Lower bounds from spin-reflection positivity for a 16-site piece of the square lattice in the attractive Hubbard model

The sites, with one orbital each, lie on a square grid:

 1   2   3       4
 5   6   7   8   9
10  11  12  13  14
            15  16

The 22 nearest-neighbour bonds are 1–2–3, 5–6–7–8–9, 10–11–12–13–14, 15–16, 1–5, 2–6, 3–7, 4–9, 5–10, 6–11, 7–12, 8–13, 9–14, 13–15 and 14–16. The Hamiltonian is H = −Σ tᵢⱼhᵢⱼ + U Σ nᵢ↑nᵢ↓, where hᵢⱼ = Σσ (c†ᵢσ cⱼσ + h.c.) hops along a bond. The hopping tᵢⱼ is 0.3 on 11–12, and 1 on the other bonds, with U = −1.

E(N) is the lowest energy of this finite lattice model with N electrons. We certify E(4) and its even neighbours.

Bounds are rounded outwards (lower ones down, upper ones up), unless marked ≈. Differences and percentages come from the printed numbers, and errors marked < are rounded up.

Every multiplet of 4 electrons has a state with two of each spin. Its amplitudes form a 120×120 matrix W, indexed by the up and down occupations a and b. H acts as L(W) = TW + WT + D∘W, where T is the one-body operator for two spinless fermions, ∘ multiplies entries and D(a, b) = −a·b. So D is minus a Gram matrix.

Replacing a Hermitian W by |W| can't raise that term and changes no other, so some lowest state has W₀ ⪰ 0 (Lieb). If W ≻ 0 and L(W) ⪰ eW, then E(4) tr(W₀W) = tr(W₀L(W)) ≥ e tr(W₀W). This matrix form of Barta's bound needs only 120×120 factorizations for 14,400 amplitudes. The one-electron levels are ±2.948, ±2.513, ±1.589, ±1.287, ±1.232, ±0.619, ±0.078 and 0 (twice). W = 1 has L(W) = 2T − 2, so the lowest two give e ≈ 2×(−5.461) − 2 = −12.922. The best determinant found gives −11.24543 and a converged Lanczos vector −11.29386. Errors below are measured from the latter, as shares of the correlation energy between the two, 0.04843.

The matrix exp(−βT) is a number-projected BCS state, and multiplying its entries by exp(−gD), a Gutzwiller factor, keeps it positive. With tr W² = 1 and δ = 10⁻⁷ added to the diagonal, the largest e and the Rayleigh quotient bracket E(4) (a dash is below −100):

β | g = 0 | g = 0.05 | g = 0.1 | g = 0.2 | g = 0.3
0.3 | [−11.94, −6.8] | [−11.96, −6.7] | [−11.99, −6.5] | [−12.03, −6.2] | [−12.08, −5.9]
0.5 | [−11.66, −8.7] | [−11.68, −8.5] | [−11.71, −8.4] | [−11.75, −8.1] | [−11.80, −7.7]
0.7 | [−16.3, −9.7] | [−11.53, −9.6] | [−11.55, −9.5] | [−11.59, −9.3] | [−11.64, −9.0]
1.5 | [–, −11.06] | [−29, −11.07] | [−13.0, −11.06] | [−11.380, −11.01] | [−11.41, −10.91]
3 | [–, −11.243] | [−40, −11.265] | [−26, −11.278] | [−17.7, −11.277] | [−15.1, −11.234]
10 | [–, −11.238] | [−85, −11.261] | [−62, −11.275] | [−60, −11.279] | [−70, −11.243]

The best lower bound here, at β = 1.5 and g = 0.2, errs by 178%, and the best upper bound, at β = 10 and g = 0.2, by 31%. The latter state's own lower bound is worse than that of W = 1. Lanczos vectors grown from W = 1 needn't be positive, so δ is tuned for their lower bounds.

steps | least eigenvalue of W | δ | E(4) ≥ | error | E(4) ≤ | error
4 | −0.06 | 0.1 | −11.74 | 921% | −9.453 | >1000%
8 | −0.02 | 0.1 | −11.45 | 322% | −11.242 | 107%
12 | −0.002 | 0.03 | −11.343 | 101% | −11.29332 | 1.1%
16 | −3×10⁻⁵ | 0.001 | −11.2989 | 10% | −11.29386 | <0.03%

After 62 Lanczos steps, W's eigenvalues begin 0.994, 0.048, 0.045, 0.042 and 0.040. With δ = 10⁻⁷ it proves −11.29388 ≤ E(4) ≤ −11.29386, in 0.04 s. Other sectors go the same way.

N | size of W | free electrons | E(N) ≥ | E(N) ≤ | E(N) − E(N − 2)
2 | 16 | −5.896 | −6.0133 | −6.0132 | –
4 | 120 | −10.922 | −11.2939 | −11.2938 | [−5.2807, −5.2805]
6 | 560 | −14.100 | −14.8786 | −14.8785 | [−3.5848, −3.5846]

So at N = 4 the next pair costs 1.6957 to 1.6961 more than the last, against 1.848 for free electrons.